Raising a 2-RDM bound without knowing the answer: 8 electrons in 8 orbitals of 1-azabutadiene with its C2–C3 bond stretched to 1.95 Å

1-azabutadiene (C₃H₅N, SMILES C=CC=N, with its heavy atoms numbered from the left), with its C2–C3 bond stretched from 1.46 to 1.95 Å. Bond lengths in Å: C3–N 1.26; C3–H8 1.09; N–H9 1.02. We keep 8 electrons in 8 localized RHF/cc-pVDZ orbitals, and freeze the other 22. Filled in the mean field: 1 = σ(N–H9), 2 = σ(C3–H8), 3 = σ(C2–C3), 4 = π(C3–N). Empty: 5 = π*(C3–N), 6 = σ*(C2–C3), 7 = σ*(N–H9), 8 = σ*(C3–H8).

H = Σ h_pq E_pq + ½ Σ (pq|rs)(E_pq E_rs − δ_qr E_ps), where E_pq = a_p†a_q + b_p†b_q, and a and b annihilate up and down electrons. Our bounds are for this finite model, defined by these rounded integrals, with h_pq = h_qp, (pq|rs) = (qp|rs) = (rs|pq) and all others zero. Repulsion integrals under 15 were replaced by their mean field. All energies are in millihartree.
h11 = −3419, h22 = −3365, h33 = −2985, h44 = −3196, h55 = −2989, h66 = −2562, h77 = −2369, h88 = −2459, h12 = 45, h13 = −35, h16 = −11, h17 = −359, h18 = 4, h23 = −119, h26 = 47, h27 = 10, h28 = −384, h36 = 458, h38 = −2, h45 = −53, h67 = 41, h68 = −48, h78 = 45
(11|11) = 762, (11|22) = 244, (11|33) = 249, (11|44) = 451, (11|55) = 431, (11|66) = 267, (11|77) = 675, (11|88) = 254, (22|22) = 713, (22|33) = 366, (22|44) = 367, (22|55) = 427, (22|66) = 382, (22|77) = 234, (22|88) = 643, (33|33) = 572, (33|44) = 321, (33|55) = 368, (33|66) = 542, (33|77) = 235, (33|88) = 362, (44|44) = 507, (44|55) = 502, (44|66) = 343, (44|77) = 419, (44|88) = 365, (55|55) = 538, (55|66) = 392, (55|77) = 403, (55|88) = 420, (66|66) = 558, (66|77) = 252, (66|88) = 381, (77|77) = 660, (77|88) = 241, (88|88) = 636
(14|14) = 25, (15|15) = 22, (17|17) = 168, (23|23) = 16, (24|24) = 16, (25|25) = 32, (26|26) = 20, (28|28) = 151, (35|35) = 19, (36|36) = 155, (38|38) = 19, (45|45) = 150, (56|56) = 19, (57|57) = 15, (58|58) = 21, (68|68) = 22
(11|16) = 45, (11|17) = 51, (11|18) = 39, (11|27) = −18, (11|28) = 37, (11|36) = −46, (11|38) = −18, (11|45) = −135, (11|67) = 16, (11|68) = 30, (22|17) = 39, (22|18) = −21, (22|26) = 16, (22|27) = 27, (22|28) = 21, (22|36) = −107, (22|38) = 39, (22|45) = 104, (33|16) = −17, (33|17) = 17, (33|23) = 30, (33|26) = −32, (33|28) = 74, (33|38) = −16, (33|45) = 82, (44|17) = 98, (44|28) = 70, (44|36) = −85, (44|45) = −48, (44|68) = 31, (55|17) = 99, (55|28) = 94, (55|36) = −106, (55|68) = 26, (66|16) = −17, (66|17) = 30, (66|23) = 23, (66|26) = −25, (66|28) = 87, (66|38) = −17, (66|45) = 76, (77|16) = 38, (77|17) = 17, (77|18) = 34, (77|27) = −18, (77|28) = 33, (77|36) = −40, (77|38) = −16, (77|45) = −125, (77|68) = 27, (88|17) = 39, (88|18) = −21, (88|26) = 16, (88|27) = 23, (88|36) = −109, (88|38) = 31, (88|45) = 94
(14|15) = −22, (14|57) = −16, (15|57) = 16, (16|45) = −19, (17|45) = −53, (17|67) = 17, (17|78) = 16, (18|45) = −17, (23|26) = −17, (23|28) = 23, (24|25) = 22, (24|58) = 16, (25|48) = 15, (25|58) = 23, (28|36) = −40, (28|38) = −16, (28|45) = 36, (28|68) = 16, (35|56) = −18, (36|45) = −35, (36|68) = −18, (38|68) = −15

We want a good lower bound on the energy E of the lowest singlet, and will compare with a trial state only at the end. The variational 2-RDM (two-electron reduced density matrix) lower bound, or bootstrap, is a semidefinite program. Its unknowns are the one- and two-body moments (expectation values), and it minimizes ⟨H⟩ under conditions that the true state meets. The moments that it finds, the minimizer, need not be those of any state. They can be taken real, and averaged over spin rotations and the changes of orbitals' signs that leave H unchanged. We start with the sum rules ⟨N⟩ = 8, ⟨E_pq N⟩ = 8⟨E_pq⟩ and ⟨S²⟩ = 0, and with ⟨O†O⟩ ≥ 0 for every O that removes two electrons (the P condition), adds two (Q) or moves one (G). At each step we try further conditions, going on to larger ones, up to a limit, if none gains much. We shortlist them by their results, and from that list keep the cheapest that gains at least two thirds as much as the best.

For orbital 1, say, α1 = a1†a1, β1 = b1†b1, α1′ = 1 − α1, n1 = E11, m1 = 2 − n1, S1 is its spin, and z1 and d1 project on zero and double occupation. Numbers are computed in floating point unless they are called proved. Proved bounds are rounded outwards. Unproved energies and gains can be off by 1 in their last digit, as we round them so that they add up. Working uses the printed numbers, an expectation value given without working uses the unrounded moments, and a 0 may be a small number rounded.

Step 1. P, Q and G give −15601.177. We show a few of the moments, rounded, in units of 10⁻⁴.
moment | meaning | minimizer
n5 | electrons in π*(C3–N) | 845
m4 | holes in π(C3–N) | 834
m3 | holes in σ(C2–C3) | 472
m4n5 | holes in π(C3–N) times electrons in π*(C3–N) | 1589
m3n6 | holes in σ(C2–C3) times electrons in σ*(C2–C3) | 905
m2n8 | holes in σ(C3–H8) times electrons in σ*(C3–H8) | 429
S4·S5 | spin correlation of π(C3–N) and π*(C3–N) | −57
S1·S7 | spin correlation of σ(N–H9) and σ*(N–H9) | −18
S2·S5 | spin correlation of σ(C3–H8) and π*(C3–N) | 18
E54² | a pair from π(C3–N) to π*(C3–N) | −3669
E63² | a pair from σ(C2–C3) to σ*(C2–C3) | −2835
E71² | a pair from σ(N–H9) to σ*(N–H9) | −1901

Erdahl's T1 condition is ⟨O†O + OO†⟩ ≥ 0 for any sum O of products of three annihilators. The three-body terms cancel. T2 is like T1, but for products of a creator followed by two annihilators. The negative eigenvalues of the whole T1 matrix, over spin orbitals, add up to −3540 in those units, with most weight on products of the orbitals 147 (10%), 356 (7%), 258 (5%) and 136 (3%). Those of T2 add up to −17662, led by 5†17 (2%), 5†45 (2%), 4†36 (2%) and 4†28 (2%).

To find the numbered tests, we scan thousands of simple inequalities at the minimizer, and pick a few that it breaks, favouring short ones with a large estimated gain.

(1) X = β1′ + β2′ + β4′ − α2′ − β7 takes integer values, so X(X − 1) ≥ 0.
⟨½X(X − 1)⟩ = ⟨α2′ + β7 − β1′α2′ + β1′β2′ + β1′β4′ − β1′β7 − α2′β2′ − α2′β4′ + β2′β4′ + α2′β7 − β2′β7 − β4′β7⟩ = 114 + 113 − 59 + 60 + 46 − 110 − 107 − 56 + 45 + 59 − 60 − 68 = −23, which is impossible.

(2) This tests the amplitude for moving two electrons from σ(C3–H8) and π*(C3–N) to π(C3–N) and σ*(C3–H8) with the T2 operators u = b2†a2b5, v = b2†a4b8 and w = a4†a2a8, writing (u,v) for ⟨u†v + vu†⟩.
(u,u) = ⟨α2β2′β5 + α2′β2β5′⟩ = ⟨α2′ − α2′β2′ − α2′β5 + β2′β5⟩ = 114 − 107 − 58 + 46 = −5, which is already impossible
(v,v) = ⟨β2′α4β8 + β2α4′β8′⟩ = ⟨α4′ − β2′α4′ + β2′β8 − α4′β8⟩ = 417 − 56 + 109 − 43 = 427
(w,w) = ⟨α2α4′α8 + α2′α4α8′⟩ = ⟨α2′ − α2′α4′ − α2′α8 + α4′α8⟩ = 114 − 45 − 109 + 38 = −2, which is already impossible
(u,v) = ⟨a4†b8†b5a2⟩ = −90
(u,w) = ⟨a8†b2†b5a4⟩ = −4
(v,w) = 0
For O = 5u + v + w, (O,O) = 25(−5) + 427 + (−2) + 10(−90) + 10(−4) + 2(0) = −640, which is impossible.

T2′ extends T2 by letting each of its two squares add its own single annihilators, on any of the same orbitals, to O. Braces limit O to some orbitals. Three sets in braces give the orbitals for each of O's three factors. Doublet or quartet limits O to that spin. We can ask that a few orbitals have a positive reduced density matrix, with only the electron numbers and spins that the other orbitals can complete. Its higher moments are new unknowns, shared with any other condition on those orbitals.
A condition's cost is its number of Lagrange multipliers: one for an equation or inequality, and r(r + 1)/2 for each spin block with r rows, which makes 6304 for P, Q and G. Its least eigenvalue is that of its matrix at the current minimizer, in the moments' units, with a row for each distinct product of operators. Its gain is the rise in the bound when we add it and solve again. A density matrix has a row for each allowed state. Higher moments are chosen to make the least eigenvalue as large as possible, even where kept conditions share them.
To search for good orbitals for a type of condition, we estimate the gains of many choices, solve with up to three of the most promising, and list the best. Other candidates may just take the orbitals of a numbered test. In all we solve with 13 conditions, and list 8.
condition | cost | least eigenvalue | gain
(2) alone | 1 | – | 0.497
(1) alone | 1 | – | 0.178
(2) with any coefficients | 6 | −24 | 0.528
density matrix of {2,4,5} | 105 | −3.0 | 0.535
doublet T1 on {2,8}{2,3,4,5}{3,4,5,8} | 528 | −43 | 2.371
quartet T1 on {1,3,4,5,6,7,8} | 630 | −46 | 1.071
T2′ on {2,4,5,7,8}†{8}{2,5,8} | 685 | −27 | 1.283
T1 on {2,3,4,5,8} | 875 | −44 | 2.725
We keep doublet T1 on {2,8}{2,3,4,5}{3,4,5,8}, and the bound rises to −15598.806.

Step 2. From here on we mostly pick moments that have changed a lot, or that a test below depends on.
moment | meaning | last minimizer | minimizer
m2m4 | holes in σ(C3–H8) times holes in π(C3–N) | 202 | 89
m2n5 | holes in σ(C3–H8) times electrons in π*(C3–N) | 210 | 113
m3m4 | holes in σ(C2–C3) times holes in π(C3–N) | 282 | 335
m3n5 | holes in σ(C2–C3) times electrons in π*(C3–N) | 298 | 370
E86 | an electron from σ*(C2–C3) to σ*(C3–H8) | −22 | −41

The negative eigenvalues of T1 add up to −3177, led by 147 (9%), 356 (9%), 136 (4%) and 247 (3%). Those of T2 add up to −14802, led by 4†36 (3%), 5†17 (2%), 5†45 (2%) and 1†15 (2%).

(3) X = α5 + α6 − α3′ takes integer values, so X(X − 1) ≥ 0.
⟨½X(X − 1)⟩ = ⟨α3′ − α3′α5 − α3′α6 + α5α6⟩ = 241 − 94 − 232 + 67 = −18, which is impossible.

(4) This tests the amplitude for moving a pair from σ(C2–C3) to σ*(C2–C3) with the T2 operators u = b4†a3a6, v = b3†a4a6 and w = b6†a3a4.
(u,u) = ⟨α3β4′α6 + α3′β4α6′⟩ = ⟨α3′ − α3′β4′ − α3′α6 + β4′α6⟩ = 241 − 81 − 232 + 56 = −16, which is already impossible
(v,v) = ⟨β3′α4α6 + β3α4′α6′⟩ = ⟨α4′ − β3′α4′ + β3′α6 − α4′α6⟩ = 407 − 81 + 222 − 66 = 482
(w,w) = ⟨α3α4β6′ + α3′α4′β6⟩ = ⟨1 − α3′ − α4′ − β6 + α3′α4′ + α3′β6 + α4′β6⟩ = 10000 − 241 − 407 − 237 + 87 + 222 + 56 = 9480
(u,v) = ⟨−a4†b4†b3a3⟩ = −53
(u,w) = ⟨−a6†b6†b4a4⟩ = −189
(v,w) = ⟨a6†b6†b3a3⟩ = −1418
For O = 20u + 5v + w, (O,O) = 400(−16) + 25(482) + 9480 + 200(−53) + 40(−189) + 10(−1418) = −17210, which is impossible.

We solve with 14 conditions, and list 9.
condition | cost | least eigenvalue | gain
(4) with any coefficients | 6 | −40 | 0.292
density matrix of {3,5,6} | 105 | −2.5 | 0.357
density matrix of {1,5,7} | 105 | −2.4 | 0.458
quartet T1 on {1,3,4,5,6,7} | 210 | −35 | 0.523
T2′ on {4,5}†{1,6}{1,7} | 321 | −38 | 0.400
(4) for every choice of orbitals | 336 | – | 0.279
T1 on {2,3,4,5,8} | 875 | −18 | 0.354
T2 on {1,4,5,6,7}†{1,6}{7,8} | 1030 | −30 | 0.715
doublet T1 on {1,4,7}{5,6,7}{1,5,7,8} | 1128 | −51 | 1.540
The last addition has cut the gain of T1 on {2,3,4,5,8} from 2.725 to 0.354. We keep doublet T1 on {1,4,7}{5,6,7}{1,5,7,8}, and the bound rises to −15597.266.

Step 3. The unit is now 10⁻⁵.
moment | meaning | last minimizer | minimizer
m4 | holes in π(C3–N) | 8145 | 7872
m3n5 | holes in σ(C2–C3) times electrons in π*(C3–N) | 3704 | 2708
m4n7 | holes in π(C3–N) times electrons in σ*(N–H9) | 2488 | 1058
n5n7 | electrons in π*(C3–N) times electrons in σ*(N–H9) | 2599 | 1094
E61E45 | electrons from σ(N–H9) to σ*(C2–C3) and from π*(C3–N) to π(C3–N) | −1788 | −1420

The negative eigenvalues of T1 add up to −29756, led by 136 (5%), 137 (4%), 356 (4%) and 157 (4%). Those of T2 add up to −136453, led by 4†36 (2%), 7†18 (2%), 3†45 (2%) and 5†36 (2%).

(5) X = n5 − m4, the electrons in π(C3–N) and π*(C3–N) less 2, takes integer values, so X² ≥ X.
⟨X⟩ = ⟨n5 − m4⟩ = 8190 − 7872 = 318
⟨X²⟩ = ⟨m4 + n5 + 2 z4 + 2 d5 − 2 m4n5⟩ = 7872 + 8190 + 2(3403) + 2(3654) − 2(15035) = 106
⟨½X(X − 1)⟩ = ½(106) − ½(318) = −106, which is impossible.

(6) This tests the amplitude for moving a pair from σ(C2–C3) to π*(C3–N) with the T2 operators u = a3†a4a5, v = b6†a4b5, w = b4†b3a5 and x = b5†b3a4.
(u,u) = ⟨α3′α4α5 + α3α4′α5′⟩ = ⟨α4′ − α3′α4′ + α3′α5 − α4′α5⟩ = −13, which is already impossible
(v,v) = ⟨α4β5β6′ + α4′β5′β6⟩ = ⟨β5 − α4′β5 + α4′β6 − β5β6⟩ = 478
(w,w) = ⟨β3β4′α5 + β3′β4α5′⟩ = ⟨β3′ − β3′β4′ − β3′α5 + β4′α5⟩ = 4618
(x,x) = ⟨β3α4β5′ + β3′α4′β5⟩ = ⟨1 − β3′ − α4′ − β5 + β3′α4′ + β3′β5 + α4′β5⟩ = 94500
(u,v) = ⟨a5†b6†b5a3⟩ = 261
(u,w) = ⟨a4†b4†b3a3⟩ = 569
(u,x) = ⟨−a5†b5†b3a3⟩ = 4319
(v,w) = 0
(v,x) = 0
(w,x) = ⟨−a5†b5†b4a4⟩ = 17848
For O = 14u − 5v + 2w − x, (O,O) = 196(−13) + 25(478) + 4(4618) + 94500 − 140(261) + 56(569) − 28(4319) − 20(0) + 10(0) − 4(17848) = −74626, which is impossible.

We solve with 17 conditions, and list 11.
condition | cost | least eigenvalue | gain
(6) with any coefficients | 10 | −331 | 0.160
density matrix of {4,5} | 15 | −13 | 0.051
(5) for every choice of orbitals | 28 | – | 0.050
quartet T1 on {1,2,4,5,6,7,8} | 630 | −238 | 0.703
T1 on {1,2,3,6,8} | 875 | −591 | 0.791
density matrix of {2,3,5,6} | 945 | −6.3 | 0.709
T2 on {1,4,5,6,7}†{1,6}{7,8} | 1030 | −162 | 0.105
T2 on {3,4,5,6}†{4,6}{3,5,6} | 1200 | −533 | 0.360
doublet T1 on {1,2,8}{3,6,8}{2,3,6,7} | 1225 | −506 | 0.791
T1 on {1,2,3,5,6,8} | 2695 | −601 | 1.134
T2 on {3,6,8}†{1,3,6,7}{3,6,7,8} | 2880 | −400 | 0.394
We keep T1 on {1,2,3,6,8}, and the bound rises to −15596.475.

Step 4. The unit is now 10⁻⁴.
moment | meaning | last minimizer | minimizer
m3 | holes in σ(C2–C3) | 481 | 477
m1n6 | holes in σ(N–H9) times electrons in σ*(C2–C3) | 199 | 120
n6n7 | electrons in σ*(C2–C3) times electrons in σ*(N–H9) | 258 | 162
n7n8 | electrons in σ*(N–H9) times electrons in σ*(C3–H8) | 192 | 121
E76 | an electron from σ*(C2–C3) to σ*(N–H9) | −27 | −38

The negative eigenvalues of T1 add up to −1683, led by 248 (6%), 356 (6%), 456 (5%) and 157 (5%). Those of T2 add up to −7582, led by 4†36 (3%), 3†45 (3%), 5†36 (3%) and 5†45 (2%).

(7) This tests the amplitude for moving an electron from σ(C3–H8) to σ*(N–H9) with the T1 operators u = a2b2a8, v = a2b7a8 and w = b2a7a8.
(u,u) = ⟨α2β2α8 + α2′β2′α8′⟩ = ⟨α8 + α2′β2′ − α2′α8 − β2′α8⟩ = 96 + 87 − 90 − 83 = 10
(v,v) = ⟨α2β7α8 + α2′β7′α8′⟩ = ⟨α2′ − α2′β7 − α2′α8 + β7α8⟩ = 103 − 36 − 90 + 28 = 5
(w,w) = ⟨β2α7α8 + β2′α7′α8′⟩ = ⟨β2′ − β2′α7 − β2′α8 + α7α8⟩ = 103 − 36 − 83 + 32 = 16
(u,v) = ⟨−b7†b2α2′ + b7†b2α8⟩ = −13 + (−5) = −18
(u,w) = ⟨a7†a2β2′ − a7†a2α8⟩ = 13 − (−3) = 16
(v,w) = ⟨−a2†b7†b2a7⟩ = −2
For O = 3u + 3v − w, (O,O) = 9(10) + 9(5) + 16 + 18(−18) − 6(16) − 6(−2) = −257, which is impossible.

(8) This tests the amplitude for moving a pair from σ(C2–C3) to σ*(C2–C3) with the T2 operators u = b4†a3a6, v = b3†a3a5, w = b3†a4a6 and x = b6†a3a4.
(u,u) = ⟨α3β4′α6 + α3′β4α6′⟩ = ⟨α3′ − α3′β4′ − α3′α6 + β4′α6⟩ = 3
(v,v) = ⟨α3β3′α5 + α3′β3α5′⟩ = ⟨α3′ − α3′β3′ − α3′α5 + β3′α5⟩ = 16
(w,w) = ⟨β3′α4α6 + β3α4′α6′⟩ = ⟨α4′ − β3′α4′ + β3′α6 − α4′α6⟩ = 479
(x,x) = ⟨α3α4β6′ + α3′α4′β6⟩ = ⟨1 − α3′ − α4′ − β6 + α3′α4′ + α3′β6 + α4′β6⟩ = 9484
(u,v) = ⟨−a6†b3†b4a5⟩ = 14
(u,w) = ⟨−a4†b4†b3a3⟩ = −45
(u,x) = ⟨−a6†b6†b4a4⟩ = −171
(v,w) = ⟨a4†a6†a5a3⟩ = 80
(v,x) = ⟨−a5†b6†b3a4⟩ = −238
(w,x) = ⟨a6†b6†b3a3⟩ = −1417
For O = 19u − 13v + 6w + x, (O,O) = 361(3) + 169(16) + 36(479) + 9484 − 494(14) + 228(−45) + 38(−171) − 156(80) − 26(−238) + 12(−1417) = −16455, which is impossible.

We solve with 10 conditions, and list 7.
condition | cost | least eigenvalue | gain
(8) alone | 1 | – | 0.069
(8) with any coefficients | 10 | −29 | 0.147
(7) for every choice of orbitals | 336 | – | 0.082
density matrix of {3,5,6,8} | 945 | −0.65 | 0.402
T2 on {3,4,5,6}†{4,6}{3,4,5,6} | 1386 | −49 | 0.266
T1 on {1,2,3,5,6,8} | 2695 | −13 | 0.343
doublet T1 on {2,3,4}{5,6,7,8}{1,2,3,4,5,7} | 4656 | −40 | 0.676
We keep doublet T1 on {2,3,4}{5,6,7,8}{1,2,3,4,5,7}, and the bound rises to −15595.799.

Step 5.
moment | meaning | last minimizer | minimizer
m1 | holes in σ(N–H9) | 216 | 214
m3m4 | holes in σ(C2–C3) times holes in π(C3–N) | 267 | 118
m4n6 | holes in π(C3–N) times electrons in σ*(C2–C3) | 249 | 113
E86m1 | an electron from σ*(C2–C3) to σ*(C3–H8), times holes in σ(N–H9) | 71 | 31
E43E65 | electrons from σ(C2–C3) to π(C3–N) and from π*(C3–N) to σ*(C2–C3) | 185 | 152

The negative eigenvalues of T1 add up to −631, led by 157 (9%), 455 (6%), 445 (6%) and 248 (5%). Those of T2 add up to −3625, led by 4†36 (3%), 5†36 (3%), 7†17 (3%) and 6†36 (2%).

(9) This tests the amplitude for moving an electron from σ*(C2–C3) to σ*(N–H9) with the T2 operators u = b1†a1a7, v = b1†a1a6 and w = b1†a1a8.
(u,u) = ⟨α1β1′α7 + α1′β1α7′⟩ = ⟨α1′ − α1′β1′ − α1′α7 + β1′α7⟩ = 107 − 89 − 101 + 86 = 3
(v,v) = ⟨α1β1′α6 + α1′β1α6′⟩ = ⟨α1′ − α1′β1′ − α1′α6 + β1′α6⟩ = 107 − 89 − 43 + 41 = 16
(w,w) = ⟨α1β1′α8 + α1′β1α8′⟩ = ⟨α1′ − α1′β1′ − α1′α8 + β1′α8⟩ = 107 − 89 − 38 + 37 = 17
(u,v) = ⟨−a7†a6α1′ + a7†a6β1′⟩ = −1 + (−7) = −8
(u,w) = ⟨−a8†a7α1′ + a8†a7β1′⟩ = −1 + (−5) = −6
(v,w) = ⟨−a8†a6α1′ + a8†a6β1′⟩ = −10 + 6 = −4
For O = 3u + v + w, (O,O) = 9(3) + 16 + 17 + 6(−8) + 6(−6) + 2(−4) = −32, which is impossible.

We solve with 9 conditions, and list 6.
condition | cost | least eigenvalue | gain
density matrix of {2,3,4,5} | 945 | −0.36 | 0.211
density matrix of {1,6,7,8} | 945 | −1.1 | 0.503
density matrix of {3,5,6,8} | 945 | −0.24 | 0.190
doublet T1 on {3,4,6}{1,2,4,5,6}{2,3,4,5,6} | 1770 | −16 | 0.270
T2 on {1,3,4,5,6}†{3,5}{4,5,6} | 1865 | −15 | 0.137
T2 on {1,6,7,8} | 2380 | −32 | 0.274
We keep the density matrix of {1,6,7,8}, and the bound rises to −15595.296.

We stop here, as the conditions' gains have become small next to their total so far.

How much is still missing? The bound has risen by 5.881, while the sum of T2's negative eigenvalues, in units of 10⁻³, has gone from −1766 to −270. But that sum can't see what T2 itself misses, so a small one doesn't mean a small gap. To know, we need an upper bound.
A configuration lists the number of electrons in each orbital. The upper bound comes from a trial state, here the lowest singlet eigenvector, at −15592.010. Its main configurations, with their weights rounded down, are 22220000 92.3%, 22202000 3.2%, 22020200 1.8%, 02220020 0.73%, 20220002 0.65%, 12211010 0.25%. So the gap was 9.167 and is now 3.286, with 64% of it closed.

These five additions cost 8132. Leaving out each addition in turn would lose 0.563, 0.607, 0.385, 0.517 and 0.503. For comparison, P, Q and G would leave 1.942 with all of T1 at a cost of 15792, or 0.192 with all of T2′ at a cost of 164856.

For the conditions that we kept, the Lagrange multipliers write H as a constant plus terms with nonnegative expectation values (a sum-of-squares certificate, too long to print). Rounding them and the trial state, checking in exact arithmetic and rounding the result outwards proves −15595.297 ≤ E ≤ −15592.010.
Evaluating the certificate in the trial state shows where the remaining gap is, rounded so as to add up: 0.145 in P, 0.315 in Q, 1.384 in G, 0.220 in doublet T1 on {2,8}{2,3,4,5}{3,4,5,8}, 0.256 in doublet T1 on {1,4,7}{5,6,7}{1,5,7,8}, 0.306 in T1 on {1,2,3,6,8}, 0.491 in doublet T1 on {2,3,4}{5,6,7,8}{1,2,3,4,5,7} and 0.169 in the density matrix of {1,6,7,8}.